Searching for the best lower bound from a fixed number of operators: 4 electrons in 6 orbitals of TiH₄

TiH₄, tetrahedral at the metal. Bond lengths in Å: Ti–H2, Ti–H3 1.73. We keep 4 electrons in 6 localized RHF/def2-SVP orbitals, and freeze the other 22. Filled in the mean field: 1 = σ(Ti–H2), 2 = σ(Ti–H3). Empty: 3 = dz²(Ti), 4 = dx²−y²(Ti), 5 = σ*(Ti–H2), 6 = σ*(Ti–H3).

Let a_p and b_p remove an up and a down electron from orbital p, and E_pq = a_p†a_q + b_p†b_q. Then H = Σ h_pq E_pq + ½ Σ (pq|rs) (E_pq E_rs − δ_qr E_ps) is defined by these rounded integrals, with h_pq = h_qp and (pq|rs) = (qp|rs) = (rs|pq). Any others are set to zero. That can drop small repulsion integrals, apart from their mean field, which we add to h. With that and the rounding, this H is only a model of the active space. Energies are in millihartree.
h11 = −1478, h22 = −1478, h33 = −1362, h44 = −1362, h55 = −1140, h66 = −1140, h12 = −9, h15 = −17, h16 = 49, h25 = 49, h26 = −17, h35 = 21, h36 = 21, h56 = 135
(11|11) = 534, (11|22) = 238, (11|33) = 359, (11|44) = 359, (11|55) = 411, (11|66) = 304, (22|22) = 534, (22|33) = 359, (22|44) = 359, (22|55) = 304, (22|66) = 411, (33|33) = 635, (33|44) = 580, (33|55) = 474, (33|66) = 474, (44|44) = 635, (44|55) = 474, (44|66) = 474, (55|55) = 462, (55|66) = 386, (66|66) = 462
(15|15) = 111, (26|26) = 111, (34|34) = 28, (35|35) = 14, (36|36) = 14, (45|45) = 14, (46|46) = 14, (56|56) = 21
(11|15) = −85, (11|16) = −19, (11|25) = −15, (11|26) = 51, (11|36) = −11, (11|56) = −17, (22|15) = 51, (22|16) = −15, (22|25) = −19, (22|26) = −85, (22|35) = −11, (22|56) = −17, (33|12) = −16, (33|15) = 106, (33|16) = −34, (33|25) = −34, (33|26) = 106, (33|56) = −67, (44|12) = −13, (44|15) = 106, (44|16) = −27, (44|25) = −27, (44|26) = 106, (44|56) = −56, (55|12) = −11, (55|15) = 26, (55|16) = −29, (55|25) = −21, (55|26) = 74, (55|56) = −42, (66|12) = −11, (66|15) = 74, (66|16) = −21, (66|25) = −29, (66|26) = 26, (66|56) = −42
(15|26) = 25, (15|56) = −25, (16|56) = 10, (25|56) = 10, (26|56) = −25

E₀ is the lowest energy of this finite-basis H for 4 electrons with total spin 0. ⟨H⟩ is linear in the moments γ_pq = ⟨E_pq⟩ and Γ(pq|rs) = ⟨E_pq E_rs⟩ − δ_qr γ_ps, the spin-free one- and two-electron reduced density matrices (RDMs). As H is real, we can take the state to be real, with γ_pq = γ_qp and Γ(pq|rs) = Γ(rs|pq) = Γ(qp|sr). Minimizing ⟨H⟩ over all values of the moments that meet a chosen set of necessary conditions is a semidefinite program, and gives a lower bound (the variational 2-RDM method, or bootstrap).

Our operators are the excitations E_pq, the triplet excitations M_pq = √6 b_p†a_q, the singlet pairs S_pq = b_q a_p + b_p a_q, the triplet pairs T_pq = √6 a_q a_p, the hole pairs S† and T†, and c_p = √2 a_p and c†. The square roots only clear fractions. Averaging a state over all directions of its spin leaves γ and Γ unchanged, so we always do so, for trial states too. Then γ and Γ determine the averages of our operators' products. Normal ordering gives
⟨M_pq†M_rs⟩ = 3δ_pr γ_qs − Γ(qp|rs) − 2Γ(qs|rp)
⟨S_pq†S_rs⟩ = Γ(pr|qs) + Γ(ps|qr)

The N-representability conditions that we impose are:
- Sum rules, two for the number of electrons and one for the total spin: Σ γ_pp = 4, Σ_r Γ(pq|rr) = 3γ_pq and Σ_r Γ(pr|rq) = 0.
- Box bounds: 0 ≤ γ_pp ≤ 2, 0 ≤ Γ(pp|qq) ≤ 4, and any other γ is within ±1 and Γ within ±2.
- ⟨A†A⟩ ≥ 0 for each single operator A above.
- The square O†O has ⟨O†O⟩ ≥ 0 for every real combination O of the operators in a chosen basis, so that their moment matrix ⟨A†B⟩ is positive semidefinite. It has a block for each type of operator, and the constant 1 counts as type E. Complete blocks give the P (S, T), Q (S†, T†) and G (E, M) conditions.

This H is small enough to diagonalize, so we do that first. To make a trial state, we take the main kets of the exact lowest state, and optimize and round their amplitudes. This trial state, which we don't normalize, gives an upper bound. In its kets, pq creates the singlet pair a_p†b_q† + a_q†b_p†, and pp creates a_p†b_p†.
ψ = 500|11 22⟩ − 68|11 66⟩ − 68|22 55⟩ + 18|11 26⟩ + 18|15 22⟩ − 14|11 25⟩ − 14|16 22⟩ − 10|15 26⟩ + 9|55 66⟩ + 8|11 56⟩ + 8|22 56⟩ − 5|12 55⟩ − 5|12 66⟩ + 3|12 56⟩ + 2|16 55⟩ + 2|25 66⟩
Its energy is U ≈ −3924.611, and its correlation energy, counted from its first ket, is 33. The orbitals hold 1.96, 1.96, 0.00, 0.00, 0.04 and 0.04 electrons. By the gap we mean U minus the lower bound, and by a gain or loss a rise or fall of the lower bound. We also solve with complete blocks beforehand, and use that bound and E₀ to judge our progress and decide when to stop.

We start with these operators in the basis:
Complete blocks: E, S†
The bound is then −3933.98.

We may add 6 operators, and want the smallest gap. We first choose them greedily. At each step we look for single operators or small groups that would rule out the current minimizer, and shortlist them, mainly by cheap estimates that use ψ. We try each candidate by solving again, and keep the one that raises the bound most per operator. Those that we show or work through are picked afterwards: the winner, and a sample that favours large gains and violations. Choices are made before rounding, and ties or very near ties are broken arbitrarily. Gains, losses and computed bounds follow from the rounded gaps, so a very small gain or loss shows as zero. Moments, matrix entries, weights and other diagnostics are each rounded from unrounded values, so they can disagree in the last digits, or show as zero when small. Numbers are computed in floating point unless they are called proved. Proved bounds are rounded outwards, and the windows between them come from the printed numbers, as do percentages. By the minimizer we mean the optimal moments, taken near their analytic centre if they aren't unique.

The dual solution is a certificate: it writes ⟨H⟩ as the bound plus nonnegative terms, such as weighted squares. A term's slack is its value in ψ, so the slacks add up to the gap and show where the bound, or ψ, falls short. In a tight certificate, an operator's square can therefore have a large weight only if the operator nearly annihilates ψ. A certificate's split into squares isn't unique, so squares that we quote in different places can come from different splits. If a square averages to −v at the minimizer, forcing it up to zero should raise the bound by about kv²/2, where k is its stiffness. A new operator often gains more than that, since it allows other squares too. One extra solve gives the stiffness of every square: 1/k = gᵀ(∇²Φ)⁻¹g, where g is the gradient of that average with respect to the independent moments, and Φ = −μ Σ log det is the interior-point solver's barrier, summed over the blocks and scalar inequalities, at the central path's point with μ = gap/200.

Step 1. The gap is 9.37. We try 12 candidates, and show 8.
Terms with most slack, taking at most one from each block: the square of E15 + E26 − 0.92 E11 + 3.36 + … with weight 35 has 2.2; the square of S11† − S22† + 0.71 S16† − 0.71 S25† + … with weight 16 has 0.7.
The off-diagonal moments that lower the minimizer's energy most, relative to ψ, are Γ(15|15) = −0.33 (−0.26 in ψ; coefficient 111 in ⟨H⟩, counting every term with this moment), Γ(26|26) = −0.33 (−0.26 in ψ; coefficient 111 in ⟨H⟩), γ56 = −0.030 (−0.013 in ψ; coefficient 270 in ⟨H⟩) and Γ(11|15) = 0.089 (0.065 in ψ; coefficient −170 in ⟨H⟩).
add | lowest eigenvector of the enlarged matrix | eigenvalue −v | eigenvector's square in ψ | k | kv²/2 | gain
M15, M51 | M15 − 0.2 M51 | −0.088 | 0.010 | 300 | 1.2 | 1.59
M26, M62 | M26 − 0.2 M62 | −0.088 | 0.010 | 300 | 1.2 | 1.59
S22, S66 | S66 + 0.2 S22 | −0.10 | 0.005 | 380 | 1.9 | 1.15
S44, S55, S56 | 0.7 S44 − 0.5 S56 + 0.5 S55 | −0.16 | 0.026 | 120 | 1.5 | 1.02
S44, S56 | 0.7 S44 − 0.7 S56 | −0.095 | 0.0023 | 290 | 1.3 | 0.85
S44, S56, S66 | 0.7 S44 − 0.5 S56 + 0.5 S66 | −0.16 | 0.026 | 120 | 1.5 | 1.02
T15, T16 | 0.9 T15 + 0.5 T16 | −0.047 | 0.017 | 1400 | 1.5 | 2.01
T25, T26 | 0.9 T26 + 0.5 T25 | −0.047 | 0.017 | 1400 | 1.5 | 2.01
We keep T15 and T16.

Step 2. The gap is 7.36. We try 14 candidates, and show 7.
The minimizer has Γ(55|55) = 0.009 (0.036 in ψ), Γ(15|15) = −0.30 (−0.26 in ψ; coefficient 111 in ⟨H⟩) and Γ(11|11) = 1.93. For O = S55 + 0.2 S11,
⟨O†O⟩ = 2Γ(55|55) + 0.08Γ(11|11) + 0.8Γ(15|15) = 0.018 + 0.154 − 0.240 = −0.068, against 0.018 in ψ.
Adding S11 and S55 would give the enlarged matrix the lowest eigenvalue −0.076, whose eigenvector's square has stiffness 420, which suggests a gain of 1.2. They gain 0.58.
Other candidates:
add | eigenvector | −v | in ψ | k | kv²/2 | gain
M26, M62 | M26 − 0.2 M62 | −0.082 | 0.0088 | 300 | 1.0 | 1.28
S22, S66 | S66 + 0.2 S22 | −0.083 | 0.0045 | 370 | 1.3 | 0.80
T12 | T15 + 0.3 T16 + 0.03 T12 | −0.0036 | 0.0046 | 7100 | 0.05 | 0.11
T25, T26 | 0.9 T26 + 0.4 T25 − 0.06 T16 + 0.05 T15 | −0.027 | 0.011 | 1200 | 0.44 | 0.99
T26 | 0.9 T26 + 0.4 T15 − 0.2 T16 | −0.015 | 0.0031 | 1300 | 0.15 | 0.33
T35 | 0.7 T35 + 0.6 T15 + 0.3 T16 | −0.0065 | 0.0049 | 450 | 0.01 | 0.01
We keep M26 and M62. To see why M26 and M62 go together, note that M26|11 66⟩ = −M62|11 22⟩. These kets have amplitudes −68 and 500 in ψ, so they cancel in M26 − 0.14 M62. Its square averages to 0.0030 in ψ, against 0.11 for M26 alone. The new certificate has M62 in the square of M26 − 0.16 M62, with weight 30, and its cross terms with M62 supply 29 of the coefficient 111 of Γ(26|26) in ⟨H⟩.

Step 3. The gap is 6.08. We try 31 candidates, and show 9.
(a) The minimizer has Γ(22|56) = −0.047 (−0.015 in ψ; coefficient −34 in ⟨H⟩) and Γ(26|26) = −0.30 (−0.26 in ψ; coefficient 111 in ⟨H⟩). For A = M26, B = M25 and C = M62,
⟨A†A⟩ = 3γ66 − 2Γ(22|66) − Γ(26|62) = 0.143
⟨A†B⟩ = 3γ56 − 2Γ(22|56) − Γ(25|62) = 0.040, ⟨B†B⟩ = 3γ55 − 2Γ(22|55) − Γ(25|52) = 0.04
⟨A†C⟩ = −3Γ(26|26) = 0.91, ⟨B†C⟩ = −3Γ(25|26) = −0.11, ⟨C†C⟩ = 3γ22 − 2Γ(22|66) − Γ(26|62) = 5.77
So O = A − 0.7B − 0.2C has ⟨O†O⟩ = −0.057, against 0.026 in ψ.
Adding M25 would give eigenvalue −0.041 and stiffness 170, so we expect 0.14. It gains 0.38.
(b) The minimizer has Γ(55|55) = 0.004 (0.036 in ψ), Γ(15|15) = −0.30 (−0.26 in ψ; coefficient 111 in ⟨H⟩) and Γ(11|11) = 1.93. For O = S55 + 0.2 S11,
⟨O†O⟩ = 2Γ(55|55) + 0.08Γ(11|11) + 0.8Γ(15|15) = 0.008 + 0.154 − 0.240 = −0.078, against 0.018 in ψ.
Adding S11 and S55 would give eigenvalue −0.086 and stiffness 550, so we expect 2.0. They gain 0.87.
Gains from other candidates: M11 and M15 → 0.83; M22 → 0.33; M55 → 0.09; M65 and M66 → 0.77; T25 → 0.08; T26 → 0.31; T35 → 0.01.
We keep S11 and S55. Note that S55|22 55⟩ = S11|11 22⟩. These kets have amplitudes −68 and 500 in ψ, so they cancel in S55 + 0.14 S11. Its square averages to 0.0013 in ψ, against 0.073 for S55 alone. The new certificate has S11 in the square of S55 + 0.15 S11, with weight 19.

With 6 operators added, the bound is −3929.82 and the gap is 5.21.

Later choices can make earlier ones redundant, so we next try swaps. We take out each of the added operators in turn, try up to 20 likely others in its place, and list the best of them. For up to seven rounds we make the best swap, unless it gains very little. After the first round, a table may show only the best swap and a random sample of the others.

Swap 1. The gap is 5.21.
Terms with most slack: the square of E26 − 0.98 E22 + 0.96 E15 + 3.01 + … with weight 33 has 1.7; the square of S22† − 0.9 S26† − 0.65 S11† + 0.55 S15† + … with weight 31 has 0.36.
take out | gap without it | put in | gap then
M26 | 6.78 | T26 | 6.16
M62 | 6.78 | T26 | 6.16
S11 | 6.08 | M25 | 5.70
S55 | 6.08 | M25 | 5.70
T15 | 6.57 | M22 | 6.01
T16 | 6.57 | M22 | 6.01
These swaps would gain very little, if anything, so we stop.

A greedy search favours the blocks that it has already opened. So for each block that lacks more than 6 operators at the start, we also try filling it first, and using the others only once it stops gaining. In both stages we undo any last steps that gain little per operator. These are the operators picked, with the gap after each:
Block M first: M15, M26, M51 and M62 → 5.76; M11 → 4.94; M22 → 4.39.
Block S first: S11 and S55 → 8.22; S33 and S44 → 6.98; S22 and S66 → 5.92.
Block T first: T15 and T16 → 7.36; T25 and T26 → 6.37; T12 → 6.08.
Block T† first: we find no operator or small group in it that is worth adding.
We also try a beam search, with a tighter shortlist. It extends each basis by only its most promising candidates, and keeps the best four such bases of each size, counting those with equal gaps as one. It picks these, with the gap after each: M15 and M51 → 7.78; M11 → 7.30; M22, M26 and M62 → 4.39.

We can also work downwards, by completing blocks and then repeatedly dropping the new operators that the certificate needs least, until few enough are left:
blocks completed | new operators | gap with them all | left after pruning | gap
M | 36 | 1.631 | M15, M26, M51, M62, M65, M66 | 4.60
S | 21 | 4.04 | S11, S22, S25, S55, S56, S66 | 6.54
all | 99 | 0.685 | M15, M26, M51, M62, T15, T16 | 4.89
We also try completing block T or block T†, but even that doesn't beat the greedy choice, so we don't prune them.

The best choice that we kept is M11, M15, M22, M26, M51 and M62, with a gap of 4.39 against the greedy 5.21. It has 2 operators in common with the greedy choice.

Completing every block, which gives all of P, Q and G, would leave a gap of 0.685. Adding the T1 and T2 conditions as well, ⟨O†O + OO†⟩ ≥ 0 for every cubic O, would leave 0.059.

The sum-of-squares certificate for the conditions that we chose, rounded to rational numbers and verified in exact arithmetic, proves E₀ ≥ −3929.01. These are some of its main squares:
weight | operator | slack
180 | E15 − 0.37 E11 − 0.31 E55 + 1.14 + … | 0.33
176 | E26 − 0.35 E22 − 0.3 E66 + 0.99 + … | 0.27
66 | S11† − 0.58 S15† + 0.13 S16† + 0.13 S55† + … | 0.13
66 | S22† − 0.58 S26† + 0.14 S25† + 0.13 S66† + … | 0.13
35 | E11 + 0.95 E55 + 0.63 E56 − 1.04 + … | 0.54
27 | M26 + 0.44 M22 − 0.14 M62 + 0.12 M15 + … | 0.07
The sum E11 + E55 counts the electrons in σ(Ti–H2) and σ*(Ti–H2) together, and that number fluctuates much less than its parts: its variance is 0.0044 in ψ, against 0.078 for E11 alone.
The sum E22 + E66 counts the electrons in σ(Ti–H3) and σ*(Ti–H3) together, and that number fluctuates much less than its parts: its variance is 0.0044 in ψ, against 0.078 for E22 alone.
Note that S11†|22 55⟩ = S55†|11 22⟩. These kets have amplitudes −68 and 500 in ψ, so they cancel in S11† + 0.14 S55†. Its square averages to 0.0025 in ψ, against 0.074 for S11† alone.

With the trial state, we have proved −3929.01 ≤ E₀ ≤ −3924.61, a window of 4.40, or 13% of ψ's correlation energy. Our earlier diagonalization gave E₀ ≈ −3924.67, so the lower bound is off by 4.34 and the upper by 0.06.